A particle on a star with three arms with one lead

A particle hops with amplitude −1 along the bonds 1–2, 1–3, 1–4, and along semi-infinite chains: one at site 3. The graph's sites have energies ε, and the chains' sites 0. Is the bottom of the spectrum, E₀, a bound state below the band edge −2?
  (a) ε = (0, 0, −1, 0)
  (b) ε = (1, 2, 0, 2)
  (c) ε = (0, 2, 1, 1)
  (d) ε = (−1, 0, 0, −1)

Bounds are rounded outwards (lower ones down, upper ones up). Percentages come from the rounded numbers as printed.

(a) No hopping is positive, so for any positive ψ, H minus the ratios Hψ/ψ is a sum of squares. The least ratio is therefore a lower bound, even if ψ is not normalizable. Let ψ change by a factor x with each step out along a chain, where the ratio is then −x − 1/x. With x = 7/12 and ψ = (20, 9, 28, 9), Hψ on the graph is
  −9 − 28 − 9 = −46, −20, −28 − 20 − 49/3 = −193/3, −20
The least ratio is −23/10 there and −193/84 outside, so E₀ ≥ −23/10 = −2.3.

For an upper bound, take x = 3/5 and ψ = (5, 2, 7, 2). A chain at site i has the amplitudes ψᵢx, ψᵢx², …, which add ψᵢ²x²/(1 − x²) to the squared norm and −2ψᵢ²x/(1 − x²) to the energy. Over the chains Σψᵢ² = 49, so ⟨H⟩ = [−2(10 + 35 + 10) − 49 − 49·(15/8)]/[82 + 49·(9/16)] = −4014/1753 ≤ −2.2897. As that is below −2, the particle binds.

Hence −2.3 ≤ E₀ ≤ −2.2897, a gap of 3.6% of the trial state's binding energy (2.2897 − 2 = 0.2897). Numerically (uncertified) E₀ ≈ −2.2914, so the lower bound has 83% of the slack.

(b) With x = 1 and ψ = (2, 1, 3, 1), Hψ is
  2 − 1 − 3 − 1 = −3, 2 − 2 = 0, −2 − 3 = −5, 2 − 2 = 0
The least ratio is −5/3 there and −2 outside, so E₀ ≥ −2. So nothing binds below the band. Long waves on a chain approach −2, so E₀ = −2.

(c) With x = 1 and ψ = (3, 1, 2, 2), Hψ is
  −1 − 2 − 2 = −5, 2 − 3 = −1, 2 − 3 − 2 = −3, 2 − 3 = −1
The least ratio is −5/3 there and −2 outside, so E₀ ≥ −2. So nothing binds below the band. Long waves on a chain approach −2, so E₀ = −2.

(d) With x = 1/2 and ψ = (20, 8, 10, 13), Hψ is
  −20 − 8 − 10 − 13 = −51, −20, −20 − 5 = −25, −13 − 20 = −33
The least ratio is −51/20 there and −5/2 outside, so E₀ ≥ −2.55.

For an upper bound, take x = 1/2 and ψ = (8, 3, 4, 5). Over the chains Σψᵢ² = 16, so ⟨H⟩ = [−2(24 + 32 + 40) − 64 − 25 − 16·(4/3)]/[114 + 16·(1/3)] = −907/358 ≤ −2.5335. As that is below −2, the particle binds.

Hence −2.55 ≤ E₀ ≤ −2.5335, a gap of 3.1% of the trial state's binding energy (2.5335 − 2 = 0.5335). Numerically E₀ ≈ −2.5348, so the lower bound has 92% of the slack.